The transverse-field Ising model on a gyroelongated triangular bipyramid, at Γ = 3

With Pauli matrices on 8 sites, H = C − Γ Σ Xᵢ and C = Σ J ZᵢZⱼ over 18 bonds:
J = −1 on the path 1–2–…–6, 1–3, 1–4, 1–5, 1–7, 2–5, 2–6, 2–7, 3–6, 3–7, 4–6, 4–8, 5–8, 6–8
Bound the lowest energy E₀.

Bounds are rounded outwards (lower ones down, upper ones up), and the values g(b) are rounded down before they are summed. Errors come from the printed bounds.

C is least, −18, in 2 configurations, such as all up. So −18 − 8×3 = −42 ≤ E₀ ≤ −24, the energy with every X = 1. Give each site half of its bonds' energy, of size at most ½Σ|J|. Xᵢ anticommutes with that, so E₀ ≥ −2×√(3² + 1.5²) − 6×√(3² + 2.5²) ≥ −30.139.

No off-diagonal element is positive, so E₀ ≥ min Hψ/ψ over configurations, for any ψ > 0 (Barta). Take ψ = r^(C/2) with r = 0.827. If flipping site i raises C by 2bᵢ, then Hψ/ψ = Σ g(bᵢ) with g(b) = −b/2 − 3×0.827ᵇ, which is at least −3.661 at b = 5, −3.197 at 3, −2.981 at 1, −3.128 at −1, −3.805 at −3, −5.256 at −5. The worst configuration at each value of C:
C | configurations | down spins of the worst | Hψ/ψ
−18 | 2 | {} | 6g(5) + 2g(3) ≥ −28.36
−12 | 4 | {7} | 3g(5) + 4g(3) + g(−3) ≥ −27.576
−8 | 12 | {1} | g(5) + 5g(3) + g(1) + g(−5) ≥ −27.883
−6 | 16 | {1…6} | 6g(3) + 2g(−3) ≥ −26.792
−4 | 12 | {1,2,7} | 3g(3) + 2g(1) + 3g(−1) ≥ −24.937
−2 | 42 | {4,7} | 3g(3) + 3g(1) + g(−3) + g(−5) ≥ −27.595
0 | 52 | {1…5} | g(3) + 4g(1) + g(−1) + 2g(−3) ≥ −25.859
2 | 48 | {2,4} | 6g(1) + 2g(−5) ≥ −28.398
4 | 48 | {2,4,7} | 3g(1) + 3g(−1) + g(−3) + g(−5) ≥ −27.388
6 | 20 | {2,3,4,5} | 6g(−1) + 2g(−3) ≥ −26.378
So Barta's bound is E₀ ≥ −28.398.

The eigenvector certifies −26.90223 ≤ E₀ ≤ −26.90222. It has mean X ≈ 0.78, and weight ≈ 0.26 on the 2 minima of C. Optimized Barta and Rayleigh bounds, with sizes counted after symmetry, and errors from that upper end relative to the 2.90222 that it gains below −24:
  log ψ ∝ C (1 parameter): −28.374 (51%) and −26.768 (4.6%)
  a weight per bond (3 parameters): −28.089 (41%) and −26.772 (4.5%)
  + ZᵢZⱼ at distance 2 (5 parameters): −27.655 (26%) and −26.875 (0.94%)
  + all ZᵢZⱼ (6 parameters): −27.598 (24%) and −26.877 (0.87%)
  + any function of each bᵢ (10 parameters): −26.994 (3.2%) and −26.9013 (0.032%)
Minimizing ⟨H⟩ subject only to ⟨O†O⟩ ≥ 0 needs no enumeration. It gives −27.314 (14%; 20 moments) with O spanned by 1 and single Paulis, −27.314 (14%; 42 moments) with bond ZZ too and −26.914 (0.41%; 219 moments, 0.3 s) with all bond strings.

The two simple lower bounds at other fields, each retuned:
Γ | anticommutation ≥ | r | Barta ≥ | E₀ ≤
0.25 | −18.12 | 0.49 | −18.11 | −18.05
1 | −19.77 | 0.65 | −19.25 | −18.93
10 | −82.08 | 0.948 | −81.01 | −80.51